Solvable potentials from below for a Morse-like well

(a) A particle on the line has H = −d²/dx² + V with V = 2e^(−3x) − 4e^(−2x) − 10e^(−x) (ħ²/2m = 1). E₀ < E₁ < … are its levels. Bound the first levels from below, each by its own solvable potential, and enclose the spacing E₁ − E₀.
(b) As in (a), with V = 2e^(−3x) − 4e^(−2x) − 16e^(−x).

Bounds are rounded outwards (lower ones down, upper ones up). Percentages and bounds on E₁ − E₀ come from the rounded numbers as printed.

(a) Put y = e^(−x) > 0, so that y′ = −y and V = 2y³ − 4y² − 10y.

By the min–max principle, V ≥ V₀ + C everywhere puts each level at least C above the matching level of V₀. The best V₀ can differ for each n.

Level n = 0. The Morse potential V₀ = 4y² − 18y has levels eₙ = −(4 − n)² for n < 4, and a continuum from 0. Since
  V − V₀ = 2y³ − 8y² + 8y = 2y(y − 2)² ≥ 0
min–max gives E₀ ≥ −16.

Level n = 1. With the same comparison to V₀ = 4y² − 18y, min–max gives E₁ ≥ −9.

Level n = 2. With the same comparison to V₀ = 4y² − 18y, min–max gives E₂ ≥ −4.

Upper bounds. The eigenvalues of H on any two-dimensional subspace, its Ritz values, lie above E₀ and E₁ in turn. Take φ = y^(10/3) e^(−8y/3) and the orthogonal χ = (y − 5/4)φ. Matrix elements are taken as (g, Hh) = ∫(g′h′ + Vgh). Averaging over the normalized φ², ⟨yⁿ⁺¹⟩/⟨yⁿ⟩ = (3n + 20)/16, so ⟨y⟩ = 5/4, ⟨y²⟩ = 115/64, ⟨y³⟩ = 1495/512, ⟨y⁴⟩ = 43355/8192 and ⟨y⁵⟩ = 43355/4096. Then
  (φ, Hφ) = ⟨2y³ + 28y²/9 − 250y/9 + 100/9⟩ = 1495/256 + 805/144 − 625/18 + 100/9 = −9355/768
  (φ, Hχ) = ⟨2y⁴ + 11y³/18 − 103y²/3 + 295y/6 − 125/9⟩ = 43355/4096 + 16445/9216 − 11845/192 + 1475/24 − 125/9 = −7185/4096
  (χ, Hχ) = ⟨2y⁵ − 17y⁴/9 − 2719y³/72 + 399y²/4 − 5725y/72 + 625/36⟩ = 43355/2048 − 737035/73728 − 4064905/36864 + 45885/256 − 28625/288 + 625/36 = −15465/8192
  ‖χ‖² = ⟨y² − 5y/2 + 25/16⟩ = 115/64 − 25/8 + 25/16 = 15/64
The Ritz values solve (E + 9355/768)(E + 1031/128) = 3441615/262144, so E₀ ≤ −15541/1536 − √((3169/1536)² + 3441615/262144) < −14.2 and E₁ ≤ −15541/1536 + √((3169/1536)² + 3441615/262144) < −5.9.

So −16.0 ≤ E₀ ≤ −14.2 and −9.0 ≤ E₁ ≤ −5.9, which gives 5.2 ≤ E₁ − E₀ ≤ 10.1. Numerically (not certified) the levels are −14.39, −6.07 and −1.53, so the lower bounds −16.0, −9.0 and −4.0 miss by 19%, 35% and 30% of the first spacing.

(b) Put y = e^(−x) > 0, so that y′ = −y and V = 2y³ − 4y² − 16y.

Level n = 0. The Morse potential V₀ = 49y²/9 − 245y/9 has levels eₙ = −(16/3 − n)² for n < 16/3, and a continuum from 0. Since
  V − V₀ = 2y³ − 85y²/9 + 101y/9 = 2y(y − 85/36)² + 47y/648 ≥ 0
min–max gives E₀ ≥ −256/9.

Level n = 1. With the same comparison to V₀ = 49y²/9 − 245y/9, min–max gives E₁ ≥ −169/9.

Level n = 2. With the same comparison to V₀ = 49y²/9 − 245y/9, min–max gives E₂ ≥ −100/9.

Upper bounds. Take φ = y⁵ e^(−3y) and the orthogonal χ = (y − 5/3)φ. Averaging over the normalized φ², ⟨yⁿ⁺¹⟩/⟨yⁿ⟩ = (n + 10)/6, so ⟨y⟩ = 5/3, ⟨y²⟩ = 55/18, ⟨y³⟩ = 55/9, ⟨y⁴⟩ = 715/54 and ⟨y⁵⟩ = 5005/162. Then
  (φ, Hφ) = ⟨2y³ + 5y² − 46y + 25⟩ = 110/9 + 275/18 − 230/3 + 25 = −145/6
  (φ, Hχ) = ⟨2y⁴ + 5y³/3 − 172y²/3 + 320y/3 − 125/3⟩ = 715/27 + 275/27 − 4730/27 + 1600/9 − 125/3 = −65/27
  (χ, Hχ) = ⟨2y⁵ − 5y⁴/3 − 568y³/9 + 1919y²/9 − 2050y/9 + 625/9⟩ = 5005/81 − 3575/162 − 31240/81 + 105545/162 − 10250/27 + 625/9 = −125/27
  ‖χ‖² = ⟨y² − 10y/3 + 25/9⟩ = 55/18 − 50/9 + 25/9 = 5/18
The Ritz values solve (E + 145/6)(E + 50/3) = 1690/81, so E₀ ≤ −245/12 − √((15/4)² + 1690/81) < −26.3 and E₁ ≤ −245/12 + √((15/4)² + 1690/81) < −14.5.

So −28.5 ≤ E₀ ≤ −26.3 and −18.8 ≤ E₁ ≤ −14.5, which gives 7.5 ≤ E₁ − E₀ ≤ 14.0. Numerically (not certified) the levels are −26.40, −14.64 and −6.64, so the lower bounds −28.5, −18.8 and −11.2 miss by 18%, 35% and 39% of the first spacing.